Raising a lower bound with dressed operators: two C–O π bonds and two lone pairs of Ni(CO)₄

Ni(CO)₄, tetrahedral at the metal. Bond lengths in Å: C6–O7 1.15. We keep 8 electrons in 6 localized RHF/6-31G orbitals, and freeze the other 76. Filled in the mean field: 1 = sp(C4), 2 = sp(C6), 3 = π(C6–O7), 4 = π′(C6–O7). Empty: 5 = π*(C6–O7), 6 = π*′(C6–O7).

Let a_p and b_p remove an up and a down electron from orbital p, and E_pq = a_p†a_q + b_p†b_q. Then H = Σ h_pq E_pq + ½ Σ (pq|rs) (E_pq E_rs − δ_qr E_ps) is defined by these rounded integrals, with h_pq = h_qp and (pq|rs) = (qp|rs) = (rs|pq). Any others are set to zero. That can drop small repulsion integrals, apart from their mean field, which we add to h. With that and the rounding, this H is only a model of the active space. Energies are in millihartree.
h11 = −2455, h22 = −3207, h33 = −3440, h44 = −3440, h55 = −2951, h66 = −2952, h12 = −61, h13 = 8, h14 = 9, h15 = 56, h16 = 60, h23 = 10, h24 = 11, h25 = 19, h26 = 20, h35 = 90, h46 = 89, h56 = −6
(11|11) = 620, (11|22) = 241, (11|33) = 161, (11|44) = 161, (11|55) = 208, (11|66) = 209, (22|22) = 620, (22|33) = 358, (22|44) = 358, (22|55) = 490, (22|66) = 490, (33|33) = 637, (33|44) = 583, (33|55) = 499, (33|66) = 467, (44|44) = 637, (44|55) = 467, (44|66) = 499, (55|55) = 537, (55|66) = 494, (66|66) = 537
(12|12) = 4, (15|15) = 3, (16|16) = 4, (23|23) = 18, (24|24) = 18, (25|25) = 64, (26|26) = 64, (34|34) = 27, (35|35) = 137, (36|36) = 13, (45|45) = 13, (46|46) = 137, (56|56) = 21
(11|12) = 5, (11|15) = 27, (11|16) = 29, (11|23) = −5, (11|24) = −5, (11|25) = −9, (11|26) = −10, (11|35) = 26, (11|46) = 26, (11|56) = 4, (22|12) = 5, (22|13) = −6, (22|14) = −7, (22|15) = −15, (22|16) = −16, (22|35) = 102, (22|46) = 102, (33|13) = 5, (33|14) = 4, (33|15) = −17, (33|16) = −17, (33|35) = −119, (33|46) = −101, (44|13) = 4, (44|14) = 5, (44|15) = −16, (44|16) = −19, (44|35) = −101, (44|46) = −119, (55|12) = 2, (55|13) = −2, (55|14) = −2, (55|15) = −17, (55|16) = −16, (55|35) = 23, (55|46) = 16, (66|12) = 2, (66|13) = −2, (66|14) = −2, (66|15) = −15, (66|16) = −18, (66|35) = 16, (66|46) = 23
(12|23) = −3, (12|24) = −3, (12|25) = −6, (12|26) = −6, (13|35) = −7, (13|46) = −5, (14|35) = −6, (14|46) = −7, (15|16) = 3, (23|25) = 32, (24|26) = 32, (34|36) = −9, (34|45) = −9, (34|56) = 16, (35|46) = 111, (36|45) = 13, (36|56) = 4, (45|56) = 4

E₀ is the lowest energy of this finite-basis H for 8 electrons with total spin 0. ⟨H⟩ is linear in the moments γ_pq = ⟨E_pq⟩ and Γ(pq|rs) = ⟨E_pq E_rs⟩ − δ_qr γ_ps, the spin-free one- and two-electron reduced density matrices (RDMs). As H is real, we can take the state to be real, with γ_pq = γ_qp and Γ(pq|rs) = Γ(rs|pq) = Γ(qp|sr). Minimizing ⟨H⟩ over all values of the moments that meet a chosen set of necessary conditions is a semidefinite program, and gives a lower bound (the variational 2-RDM method, or bootstrap).

Our operators are the excitations E_pq, the triplet excitations M_pq = √6 b_p†a_q, the singlet pairs S_pq = b_q a_p + b_p a_q, the triplet pairs T_pq = √6 a_q a_p, the hole pairs S† and T†, and c_p = √2 a_p and c†. The square roots only clear fractions. Averaging a state over all directions of its spin leaves γ and Γ unchanged, so we always do so, for trial states too. Then γ and Γ determine the averages of our operators' products, through ⟨a_p†a_q⟩ = γ_pq/2, ⟨a_p†b_r†b_s a_q⟩ = [2Γ(pq|rs) + Γ(ps|rq)]/6 and ⟨a_p†a_r†a_s a_q⟩ = [Γ(pq|rs) − Γ(ps|rq)]/6, and the same with a and b exchanged.

The N-representability conditions that we impose are:
- Sum rules, two for the number of electrons and one for the total spin: Σ γ_pp = 8, Σ_r Γ(pq|rr) = 7γ_pq and Σ_r Γ(pr|rq) = −2γ_pq.
- The square O†O has ⟨O†O⟩ ≥ 0 for every real combination O of the operators in a chosen basis, so that their moment matrix ⟨A†B⟩ is positive semidefinite. It has a block for each type of operator, and the constant 1 counts as type E. Complete blocks give the P (S, T), Q (S†, T†) and G (E, M) conditions.

For a cubic operator O, the three-body terms cancel in the anticommutator {O†, O} = O†O + OO†, which we take as its square. So ⟨{O†, O}⟩ ≥ 0 is one more condition on the same moments (Erdahl). Cubic operators in the basis get blocks of their own, with entries ⟨{A†, B}⟩. The blocks Ec and Ma hold the products E_pq c_r (spin 1/2) and M_pq a_r (spin 3/2), and if complete they give the T2 condition. Sc and Ta hold S_pq c_r (spin 1/2) and T_pq a_r (spin 3/2), and give T1. Not all are independent, as S_pq c_r + S_qr c_p + S_rp c_q = 0.

This H is small enough to diagonalize, so we do that first. To make a trial state, we take the main kets of the exact lowest state, and optimize and round their amplitudes. This trial state, which we don't normalize, gives an upper bound. In its kets, pq creates the singlet pair a_p†b_q† + a_q†b_p†, and pp creates a_p†b_p†.
ψ = 1000|11 22 33 44⟩ − 111|11 22 33 66⟩ − 111|11 22 44 55⟩ − 66|11 22 35 46⟩ − 56|11 33 44 55⟩ − 55|11 33 44 66⟩ + 28|11 22 33 46⟩ + 25|11 22 35 44⟩ + 23|11 22 35 66⟩ + 23|11 22 46 55⟩ + 17|11 22 34 56⟩ − 11|11 22 33 55⟩ − 11|11 22 44 66⟩ + 11|11 22 55 66⟩ − 9|11 33 46 55⟩ + 9|11 33 55 66⟩ − 9|11 35 44 66⟩ + 9|11 44 55 66⟩ + 6|16 22 33 44⟩ − 2|12 33 44 55⟩ − 2|12 33 44 66⟩
Its energy is U ≈ −15325.382, and its correlation energy, counted from its first ket, is 69. The orbitals hold 2.00, 1.99, 1.95, 1.95, 0.06 and 0.06 electrons, each rounded separately. By the gap we mean U minus the lower bound, and by a gain or loss a rise or fall of the lower bound. We also use E₀ to judge our progress and decide when to stop.

We start with every linear and quadratic operator in the basis. The bound is then −15328.355.

The solver's cost grows with the size of the moment matrix, so here we add dressed operators: fixed combinations of up to 6 terms, each of which takes only one row. To find candidates, we take the matrix that each cubic block would have if it were complete, as 1 − θ times its value at the minimizer plus θ times its value in ψ. We search it for small submatrices with a negative eigenvalue, and round the lowest eigenvectors of the most promising. There are three ways to use each: imposing only its own square, adding it to the basis as one operator, so that it can mix with the others in its block, and adding each of its terms separately. Each way includes the one before. At each step we try each candidate as one operator, and keep the one that gains most. Afterwards we compare the three ways for the winner and a random sample of the others. Choices are made before rounding, and ties or very near ties are broken arbitrarily. Gains, losses and computed bounds follow from the rounded gaps, so a very small gain or loss shows as zero. Moments, matrix entries, weights and other diagnostics are each rounded from unrounded values, so they can disagree in the last digits, or show as zero when small. Numbers are computed in floating point unless they are called proved. Proved bounds are rounded outwards, and the windows between them come from the printed numbers, as do percentages. By the minimizer we mean the optimal moments, taken near their analytic centre if they aren't unique.

The dual solution is a certificate: it writes ⟨H⟩ as the bound plus nonnegative terms, such as weighted squares. A term's slack is its value in ψ, so the slacks add up to the gap and show where the bound, or ψ, falls short. In a tight certificate, an operator's square can therefore have a large weight only if the operator nearly annihilates ψ. A certificate's split into squares isn't unique, so squares that we quote in different places can come from different splits. If a square averages to −v at the minimizer, forcing it up to zero should raise the bound by about kv²/2, where k is its stiffness. A new operator often gains more than that, since it allows other squares too. One extra solve gives the stiffness of every square: 1/k = gᵀ(∇²Φ)⁻¹g, where g is the gradient of that average with respect to the independent moments, and Φ = −μ Σ log det is the interior-point solver's barrier, summed over the blocks and scalar inequalities, at the central path's point with μ = gap/200.

Step 1. The gap is 2.973. We try 12 candidates, and show 6.
Terms with most slack, taking at most one from each block: the square of E46 + E35 − 0.48 E44 + 1.32 + … with weight 181 has 1.4.
The minimizer has Γ(55|66) = 0.048 (0.027 in ψ) and Γ(36|63) = −0.055 (−0.049 in ψ; coefficient 13 in ⟨H⟩, counting every term with this moment). For A = E63c5, B = E43c3, C = E54c5 and D = E53c6,
⟨{A†, A}⟩ = 2γ66 + Γ(33|55) + 2Γ(36|63) − Γ(55|66) = 0.0018
⟨{A†, B}⟩ = −Γ(34|65) − Γ(35|64) = −0.022, ⟨{B†, B}⟩ = γ44 + Γ(33|33) − Γ(33|44) = 0.061
⟨{A†, C}⟩ = 2Γ(36|54) = −0.010, ⟨{B†, C}⟩ = 0, ⟨{C†, C}⟩ = 2γ55 + Γ(44|55) + 2Γ(45|54) − Γ(55|55) = 0.07
⟨{A†, D}⟩ = −Γ(56|56) = −0.011, ⟨{B†, D}⟩ = −Γ(34|56) − Γ(36|54) = 0.01, ⟨{C†, D}⟩ = Γ(34|65) = −0.05, ⟨{D†, D}⟩ = 2γ55 + Γ(33|66) + 2Γ(35|53) − Γ(55|66) = 0.19
So O = A + 0.3B + 0.2C + 0.1D has ⟨{O†, O}⟩ = −0.0088, against 0.015 in ψ.
θ | O | ⟨{O†, O}⟩ | in ψ | k | kv²/2 | gain from its square | as one operator | as separate terms
0 | E63c5 + 0.3 E43c3 + 0.2 E54c5 + 0.1 E53c6 | −0.0088 | 0.015 | 1700 | 0.066 | 0.019 | 0.019 | 0.024
0 | M23a4 + 0.6 M32a4 − 0.6 M42a3 + 0.4 M52a6 − 0.4 M62a5 | −0.050 | 0.019 | 520 | 0.65 | 0.692 | 0.692 | 0.753
0.7 | M23a4 + 0.7 M32a4 − 0.7 M42a3 + 0.5 M52a6 − 0.4 M62a5 + 0.2 M24a5 | −0.062 | 0.0093 | 510 | 1.0 | 0.918 | 0.918 | 0.952
0 | S55c2 − 0.9 S66c2 + 0.3 S35c2 + 0.1 S33c2 − 0.1 S44c2 | −0.056 | 0.0089 | 20 | 0.031 | 0.003 | 0.003 | 0.003
0 | S55c2 − S66c2 + 0.1 S33c2 − 0.1 S44c2 | −0.048 | 0.020 | 17 | 0.020 | 0.002 | 0.002 | 0.002
0.7 | S55c2 − 0.8 S66c2 + 0.3 S35c2 + 0.1 S33c2 − 0.08 S44c2 | −0.051 | 0.0066 | 25 | 0.033 | 0.003 | 0.003 | 0.003
We keep M23a4 + 0.7 M32a4 − 0.7 M42a3 + 0.5 M52a6 − 0.4 M62a5 + 0.2 M24a5. Since M24a5 puts an electron into the nearly full sp(C6), and its adjoint puts an electron into the nearly full π′(C6–O7), both nearly annihilate ψ, and its square averages to only 0.14 there.

Step 2. The gap is 2.055. We try 11 candidates, and show 6.
Terms with most slack: the square of E46 + 0.99 E35 − 0.43 E33 + 1.12 + … with weight 180 has 1.3.
The minimizer has Γ(66|66) = 0.037 (0.032 in ψ) and Γ(35|64) = 0.073 (0.067 in ψ; coefficient 222 in ⟨H⟩). For A = M65a6 and B = M43a6,
⟨{A†, A}⟩ = 3γ66 − Γ(55|66) − 2Γ(56|65) − 3Γ(66|66) = 0.0458
⟨{A†, B}⟩ = −Γ(34|65) − 2Γ(35|64) = −0.0950, ⟨{B†, B}⟩ = 3γ44 − 2Γ(33|44) + Γ(33|66) − Γ(34|43) − Γ(36|63) − 2Γ(44|66) − Γ(46|64) = 0.169
So O = A + 0.5B has ⟨{O†, O}⟩ = −0.0070, against 0.0041 in ψ.
θ | O | ⟨{O†, O}⟩ | in ψ | k | kv²/2 | gain from its square | as one operator | as separate terms
0 | M65a6 + 0.5 M33a5 + 0.4 M43a6 − 0.4 M54a6 | −0.015 | 0.0064 | 690 | 0.078 | 0.063 | 0.063 | 0.090
0 | M65a6 + 0.5 M43a6 | −0.0070 | 0.0041 | 2300 | 0.056 | 0.054 | 0.054 | 0.062
0.7 | M53a6 + 0.9 M63a5 + 0.8 M22a4 + 0.8 M33a4 + 0.8 M54a5 + 0.8 M64a6 | −0.042 | 0.0028 | 41 | 0.036 | 0.010 | 0.010 | 0.108
0.7 | M22a3 + 0.7 M53a5 + 0.1 M63a6 | −0.0067 | 0.00027 | 1000 | 0.022 | 0.020 | 0.020 | 0.040
0 | S66c4 + 0.4 S36c5 + 0.3 S44c6 − 0.1 S22c6 + 0.06 S22c4 | −0.0091 | 0.0025 | 220 | 0.009 | 0.002 | 0.002 | 0.006
0 | S66c4 + 0.06 S22c4 | −0.0041 | 0.0032 | 230 | 0.002 | 0.001 | 0.001 | 0.001
We keep M65a6 + 0.5 M33a5 + 0.4 M43a6 − 0.4 M54a6. Since M54a6 takes an electron from the nearly empty π*′(C6–O7), and its adjoint puts an electron into the nearly full π′(C6–O7), both nearly annihilate ψ, and its square averages to only 0.019 there.

Step 3. The gap is 1.992. We try 10 candidates, and show 4.
Slack in each block or other part of the certificate, leaving out any that rounds to zero: E 1.44, M 0.05, S 0.02, S† 0.16, T† 0.07, Ma 0.25.
The minimizer has Γ(55|55) = 0.039 (0.032 in ψ) and Γ(35|64) = 0.073 (0.067 in ψ; coefficient 222 in ⟨H⟩). For A = M55a6 and B = M34a5,
⟨{A†, A}⟩ = 3γ55 − 3Γ(55|55) − Γ(55|66) − 2Γ(56|65) = 0.0457
⟨{A†, B}⟩ = Γ(34|65) + 2Γ(35|64) = 0.0944, ⟨{B†, B}⟩ = 3γ33 − 2Γ(33|44) − 2Γ(33|55) − Γ(34|43) − Γ(35|53) + Γ(44|55) − Γ(45|54) = 0.170
So O = A − 0.5B has ⟨{O†, O}⟩ = −0.0062, against 0.0033 in ψ.
θ | O | ⟨{O†, O}⟩ | in ψ | k | kv²/2 | gain from its square | as one operator | as separate terms
0 | E54c5 + 0.4 E55c4 − 0.25 E56c3 − 0.02 E36c5 − 0.01 E54c3 | −0.0039 | 0.0071 | 1700 | 0.013 | 0.009 | 0.009 | 0.010
0 | M55a6 − 0.5 M34a5 | −0.0062 | 0.0033 | 2300 | 0.044 | 0.039 | 0.039 | 0.047
0 | M55a6 − 0.6 M44a6 − 0.4 M34a5 | −0.010 | 0.0042 | 930 | 0.047 | 0.039 | 0.039 | 0.048
0.7 | S45c6 − 0.5 S56c4 − 0.01 S66c5 | −0.0088 | 0.0014 | 400 | 0.015 | 0.009 | 0.009 | 0.011
We keep M55a6 − 0.5 M34a5.

Step 4. The gap is 1.953. We try 10 candidates, and show 5.
The minimizer has Γ(66|66) = 0.038 (0.032 in ψ) and Γ(35|64) = 0.073 (0.067 in ψ; coefficient 222 in ⟨H⟩). For A = M65a6 and B = M43a6,
⟨{A†, A}⟩ = 3γ66 − Γ(55|66) − 2Γ(56|65) − 3Γ(66|66) = 0.0516
⟨{A†, B}⟩ = −Γ(34|65) − 2Γ(35|64) = −0.0948, ⟨{B†, B}⟩ = 3γ44 − 2Γ(33|44) + Γ(33|66) − Γ(34|43) − Γ(36|63) − 2Γ(44|66) − Γ(46|64) = 0.164
So O = A + 0.6B has ⟨{O†, O}⟩ = −0.0031, against 0.0023 in ψ.
θ | O | ⟨{O†, O}⟩ | in ψ | k | kv²/2 | gain from its square | as one operator | as separate terms
0 | M64a6 + 0.3 M33a4 | −0.0071 | 0.00092 | 770 | 0.019 | 0.009 | 0.012 | 0.014
0.7 | M64a6 + 0.2 M33a4 | −0.0063 | 0.00065 | 810 | 0.016 | 0.008 | 0.010 | 0.014
0 | M65a6 + 0.6 M43a6 | −0.0031 | 0.0023 | 4400 | 0.021 | 0.022 | 0.033 | 0.033
0 | S56c3 + 0.8 S55c4 + 0.8 S66c4 − 0.6 S35c6 − 0.4 S45c3 + 0.1 S22c4 | −0.023 | 0.0059 | 140 | 0.037 | 0.016 | 0.016 | 0.058
0.7 | S56c2 + 0.2 S36c2 + 0.1 S34c2 + 0.1 S45c2 | −0.0065 | 0.00058 | 550 | 0.012 | 0.006 | 0.006 | 0.006
We keep M65a6 + 0.6 M43a6.

Step 5. The gap is 1.920. We try 12 candidates, and show 5.
The minimizer has γ55 = 0.061 (0.056 in ψ) and γ66 = 0.061 (0.057 in ψ). For A = S46c5, B = S55c3, C = S66c3 and D = S22c3,
⟨{A†, A}⟩ = 4 − 2γ44 − 2γ55 − 2γ66 + Γ(44|55) + 2Γ(44|66) + 2Γ(46|64) + Γ(55|66) = 0.0967
⟨{A†, B}⟩ = −2Γ(34|56) − 2Γ(36|54) = 0.0148, ⟨{B†, B}⟩ = 8 − 4γ33 − 8γ55 + 4Γ(33|55) + 4Γ(55|55) = 0.032
⟨{A†, C}⟩ = 2Γ(35|64) = 0.1446, ⟨{B†, C}⟩ = 4Γ(56|56) = 0.0354, ⟨{C†, C}⟩ = 8 − 4γ33 − 8γ66 + 4Γ(33|66) + 4Γ(66|66) = 0.242
⟨{A†, D}⟩ = 0, ⟨{B†, D}⟩ = 4Γ(25|25) = −0.452, ⟨{C†, D}⟩ = 4Γ(26|26) = −0.438, ⟨{D†, D}⟩ = 8 − 8γ22 − 4γ33 + 4Γ(22|22) + 4Γ(22|33) = 7.74
So O = A − 0.8B − 0.6C − 0.08D has ⟨{O†, O}⟩ = −0.0093, against 0.0045 in ψ.
θ | O | ⟨{O†, O}⟩ | in ψ | k | kv²/2 | gain from its square | as one operator | as separate terms
0 | M53a5 − 0.3 M43a4 | −0.0029 | 0.00080 | 810 | 0.003 | 0.001 | 0.002 | 0.004
0 | M33a4 − 0.8 M54a5 | −0.0024 | 0.00028 | 1800 | 0.005 | 0.001 | 0.001 | 0.002
0 | S46c5 − 0.8 S55c3 − 0.6 S66c3 − 0.08 S22c3 | −0.0093 | 0.0045 | 750 | 0.032 | 0.033 | 0.033 | 0.036
0.7 | S56c4 + 0.7 S55c3 + 0.7 S66c3 − 0.4 S46c5 − 0.2 S36c4 + 0.08 S22c3 | −0.014 | 0.0029 | 180 | 0.018 | 0.004 | 0.004 | 0.045
0.7 | S56c4 + 0.5 S55c3 + 0.4 S66c3 − 0.1 S36c4 + 0.05 S22c3 | −0.0060 | 0.0010 | 480 | 0.009 | 0.002 | 0.002 | 0.015
We keep S46c5 − 0.8 S55c3 − 0.6 S66c3 − 0.08 S22c3. To see why S55c3 and S22c3 go together, note that S55c3|11 33 44 55⟩ = S22c3|11 22 33 44⟩. These kets have amplitudes −56 and 1000 in ψ, so they cancel in S55c3 + 0.056 S22c3. Its square averages to 0.0030 in ψ, against 0.027 for S55c3 alone.

Step 6. The gap is 1.887. We try 9 candidates, and show 6.
The minimizer has Γ(35|64) = 0.072 (0.067 in ψ; coefficient 222 in ⟨H⟩) and Γ(55|55) = 0.0343 (0.0323 in ψ). For A = M55a6, B = M34a5, C = M54a5 and D = M53a6,
⟨{A†, A}⟩ = 3γ55 − 3Γ(55|55) − Γ(55|66) − 2Γ(56|65) = 0.0524
⟨{A†, B}⟩ = Γ(34|65) + 2Γ(35|64) = 0.0935, ⟨{B†, B}⟩ = 3γ33 − 2Γ(33|44) − 2Γ(33|55) − Γ(34|43) − Γ(35|53) + Γ(44|55) − Γ(45|54) = 0.1643
⟨{A†, C}⟩ = 2Γ(45|56) + Γ(46|55) = 0.0005, ⟨{B†, C}⟩ = 3γ35 − Γ(34|45) − 2Γ(35|44) − 3Γ(35|55) = 0.0007, ⟨{C†, C}⟩ = 3γ55 − Γ(44|55) − 2Γ(45|54) − 3Γ(55|55) = 0.094
⟨{A†, D}⟩ = −3Γ(35|55) + Γ(35|66) − Γ(36|65) = 0.0065, ⟨{B†, D}⟩ = 0, ⟨{C†, D}⟩ = Γ(34|65) − Γ(35|64) = −0.122, ⟨{D†, D}⟩ = 3γ55 − 2Γ(33|55) + Γ(33|66) − Γ(35|53) − Γ(36|63) − 2Γ(55|66) − Γ(56|65) = 0.176
So O = A − 0.6B − 0.3C − 0.27D has ⟨{O†, O}⟩ = −0.0027, against 0.0018 in ψ.
θ | O | ⟨{O†, O}⟩ | in ψ | k | kv²/2 | gain from its square | as one operator | as separate terms
0.7 | M54a6 + 0.9 M64a5 − 0.7 M43a4 + 0.56 M63a6 − 0.01 M63a4 | −0.010 | 0.0010 | 140 | 0.007 | 0.002 | 0.009 | 0.034
0.7 | M54a6 + M63a6 + 0.9 M64a5 | −0.0075 | 0.0011 | 230 | 0.006 | 0.001 | 0.008 | 0.011
0 | M55a6 − 0.6 M34a5 − 0.3 M54a5 − 0.27 M53a6 | −0.0027 | 0.0018 | 3600 | 0.013 | 0.006 | 0.021 | 0.023
0 | M33a4 + M63a5 + 0.7 M43a5 + 0.7 M53a6 | −0.013 | 0.0023 | 150 | 0.013 | 0.004 | 0.005 | 0.071
0 | S55c2 − S66c2 + 0.3 S35c2 − 0.3 S46c2 + 0.1 S33c2 − 0.1 S44c2 | −0.025 | 0.0020 | 50 | 0.016 | 0.004 | 0.004 | 0.004
0 | S66c2 − 0.8 S55c2 + 0.4 S46c2 − 0.1 S33c2 + 0.1 S44c2 | −0.013 | 0.011 | 74 | 0.006 | 0.001 | 0.001 | 0.002
We keep M55a6 − 0.6 M34a5 − 0.3 M54a5 − 0.27 M53a6.

Step 7. The gap is 1.866. We try 10 candidates, and show 6.
The minimizer has γ66 = 0.061 (0.057 in ψ). For A = S66c4, B = S55c4 and C = S22c4,
⟨{A†, A}⟩ = 8 − 4γ44 − 8γ66 + 4Γ(44|66) + 4Γ(66|66) = 0.017
⟨{A†, B}⟩ = 4Γ(56|56) = 0.045, ⟨{B†, B}⟩ = 8 − 4γ44 − 8γ55 + 4Γ(44|55) + 4Γ(55|55) = 0.24
⟨{A†, C}⟩ = 4Γ(26|26) = −0.44, ⟨{B†, C}⟩ = 4Γ(25|25) = −0.45, ⟨{C†, C}⟩ = 8 − 8γ22 − 4γ44 + 4Γ(22|22) + 4Γ(22|44) = 7.73
So O = A − 0.1B + 0.05C has ⟨{O†, O}⟩ = −0.010, against 0.0015 in ψ.
θ | O | ⟨{O†, O}⟩ | in ψ | k | kv²/2 | gain from its square | as one operator | as separate terms
0 | M54a6 + 0.7 M63a6 + 0.6 M64a5 | −0.0080 | 0.0032 | 320 | 0.010 | 0.008 | 0.009 | 0.013
0.7 | M63a5 + 0.9 M53a6 + 0.7 M33a4 + 0.5 M54a5 | −0.014 | 0.0008 | 120 | 0.012 | 0.008 | 0.009 | 0.034
0 | M33a4 + 0.8 M63a5 + 0.7 M53a6 | −0.0094 | 0.00087 | 270 | 0.012 | 0.008 | 0.008 | 0.023
0.7 | S55c2 − S66c2 + 0.3 S35c2 − 0.3 S46c2 + 0.1 S33c2 − 0.1 S44c2 | −0.024 | 0.0020 | 47 | 0.014 | 0.010 | 0.010 | 0.010
0 | S55c2 − 0.7 S66c2 + 0.3 S35c2 + 0.1 S33c2 − 0.08 S44c2 | −0.013 | 0.0075 | 90 | 0.008 | 0.007 | 0.007 | 0.007
0 | S66c4 − 0.1 S55c4 + 0.05 S22c4 | −0.010 | 0.0015 | 410 | 0.021 | 0.014 | 0.014 | 0.015
We keep S66c4 − 0.1 S55c4 + 0.05 S22c4. Note that S66c4|11 33 44 66⟩ = S22c4|11 22 33 44⟩. These kets have amplitudes −55 and 1000 in ψ, so they cancel in S66c4 + 0.055 S22c4. Its square averages to 0.0030 in ψ, against 0.027 for S66c4 alone.

Step 8. The gap is 1.852. We try 10 candidates, and show 5.
The minimizer has Γ(33|46) = 0.097 (0.082 in ψ; coefficient −202 in ⟨H⟩) and Γ(44|55) = 0.092 (0.085 in ψ). For A = M43a5 and B = M63a5,
⟨{A†, A}⟩ = 3γ44 − 2Γ(33|44) + Γ(33|55) − Γ(34|43) − Γ(35|53) − 2Γ(44|55) − Γ(45|54) = −0.0002
⟨{A†, B}⟩ = 3γ46 − 2Γ(33|46) − Γ(34|63) − Γ(45|56) − 2Γ(46|55) = −0.0055, ⟨{B†, B}⟩ = 3γ66 + Γ(33|55) − 2Γ(33|66) − Γ(35|53) − Γ(36|63) − 2Γ(55|66) − Γ(56|65) = 0.020
So O = A + 0.3B has ⟨{O†, O}⟩ = −0.0017, against 0.0026 in ψ.
θ | O | ⟨{O†, O}⟩ | in ψ | k | kv²/2 | gain from its square | as one operator | as separate terms
0 | M64a6 + 0.3 M33a4 | −0.0027 | 0.00092 | 1800 | 0.007 | 0.010 | 0.012 | 0.023
0 | M64a6 + 0.2 M54a5 | −0.0016 | 0.00049 | 4200 | 0.005 | 0.010 | 0.012 | 0.023
0 | M43a5 − 0.3 M44a6 + 0.3 M63a5 + 0.2 M55a6 | −0.0038 | 0.0014 | 1300 | 0.009 | 0.008 | 0.028 | 0.032
0 | M43a5 + 0.3 M63a5 | −0.0017 | 0.0026 | 1300 | 0.002 | 0.002 | 0.024 | 0.026
0 | S56c2 + 0.3 S45c2 + 0.1 S34c2 | −0.0032 | 0.0011 | 980 | 0.005 | 0.005 | 0.005 | 0.005
We keep M43a5 − 0.3 M44a6 + 0.3 M63a5 + 0.2 M55a6.

Step 9. The gap is 1.824. We try 9 candidates, and show 4.
The minimizer has Γ(66|66) = 0.036 (0.032 in ψ) and Γ(36|63) = −0.055 (−0.049 in ψ; coefficient 13 in ⟨H⟩). For A = M64a6, B = M55a6, C = M33a4 and D = M34a5,
⟨{A†, A}⟩ = 3γ66 − Γ(44|66) − 2Γ(46|64) − 3Γ(66|66) = 0.0028
⟨{A†, B}⟩ = −2Γ(45|56) − Γ(46|55) = 0.0021, ⟨{B†, B}⟩ = 3γ55 − 3Γ(55|55) − Γ(55|66) − 2Γ(56|65) = 0.053
⟨{A†, C}⟩ = Γ(33|66) + 2Γ(36|63) = −0.0163, ⟨{B†, C}⟩ = 0, ⟨{C†, C}⟩ = 3γ33 − 3Γ(33|33) − Γ(33|44) − 2Γ(34|43) = 0.052
⟨{A†, D}⟩ = −Γ(35|66) − 2Γ(36|65) = 0, ⟨{B†, D}⟩ = Γ(34|65) + 2Γ(35|64) = 0.093, ⟨{C†, D}⟩ = 3Γ(33|35) + Γ(34|45) − Γ(35|44) = −0.002, ⟨{D†, D}⟩ = 3γ33 − 2Γ(33|44) − 2Γ(33|55) − Γ(34|43) − Γ(35|53) + Γ(44|55) − Γ(45|54) = 0.165
So O = A − 0.6B + 0.3C + 0.3D has ⟨{O†, O}⟩ = −0.0047, against 0.0021 in ψ.
θ | O | ⟨{O†, O}⟩ | in ψ | k | kv²/2 | gain from its square | as one operator | as separate terms
0 | M65a6 − 0.9 M53a5 + 0.5 M43a6 + 0.4 M63a6 + 0.3 M64a5 − 0.03 M45a6 | −0.0089 | 0.0023 | 340 | 0.013 | 0.011 | 0.018 | 0.057
0 | M64a6 − 0.6 M55a6 + 0.3 M33a4 + 0.3 M34a5 | −0.0047 | 0.0021 | 1100 | 0.012 | 0.013 | 0.017 | 0.028
0 | S66c4 − 0.5 S35c6 + 0.4 S55c4 + 0.4 S56c3 + 0.08 S22c4 | −0.0046 | 0.0031 | 1400 | 0.015 | 0.016 | 0.016 | 0.020
0 | S66c4 − 0.6 S35c6 + 0.3 S55c4 + 0.08 S22c4 | −0.0035 | 0.0033 | 1400 | 0.009 | 0.012 | 0.014 | 0.020
We keep M65a6 − 0.9 M53a5 + 0.5 M43a6 + 0.4 M63a6 + 0.3 M64a5 − 0.03 M45a6.

With 9 dressed operators, the bound is −15327.188 and the gap is 1.806. We stop here, because our limited search finds no candidate that gains much, though a wider one might. The operators' squares alone would leave a gap of 1.877, and their separate terms (28 operators) would leave 1.728.
For comparison, a greedy search with up to 9 plain operators picks these, with the gap after each: M23a4, M32a4, M42a3, M52a6 and M62a5 → 2.220; M24a5 → 2.021; M52a4 → 1.968. It takes two more steps, to a gap of 1.935 with 9 operators added in all, but we undo them because they gain less per operator than this search's threshold for a last step, about 1.5% of the gap. For the dressed operators the threshold was 0.5%, so the comparison isn't on equal terms.

Completing every cubic block would leave a gap of 0.243.

The sum-of-squares certificate for the conditions that we chose, rounded to rational numbers and verified in exact arithmetic, proves E₀ ≥ −15327.189. These are some of its main squares:
weight | operator | slack
207 | S22† + 0.07 S44† + 0.07 S33† + 0.07 S46† + … | 0.03
178 | E35 + 0.98 E46 − 0.45 E33 + 1.29 + … | 1.21
148 | S34† − 0.16 S36† − 0.16 S45† + 0.1 S56† + … | 0.04
146 | M44 + 0.98 M33 + 0.94 M66 + 0.91 M55 + … | 0.01
79 | S44† − 0.31 S46† + 0.11 S66† + 0.07 S33† + … | 0.04
76 | S33† − 0.31 S35† + 0.11 S55† + 0.04 S16† + … | 0.03
Note that S34†|11 22 35 46⟩ = S56†|11 22 33 44⟩ and S34†|11 22 34 56⟩ = −2 S56†|11 22 33 44⟩. In ψ, |11 22 35 46⟩, |11 22 34 56⟩ and |11 22 33 44⟩ have amplitudes −66, 17 and 1000, so they cancel in S34† + 0.1 S56†. Its square averages to 0.0025 in ψ, against 0.021 for S34† alone.

With the trial state, we have proved −15327.189 ≤ E₀ ≤ −15325.382, a window of 1.807, or 2.6% of ψ's correlation energy. Our earlier diagonalization gave E₀ ≈ −15325.430, so the lower bound is off by 1.759 and the upper by 0.048.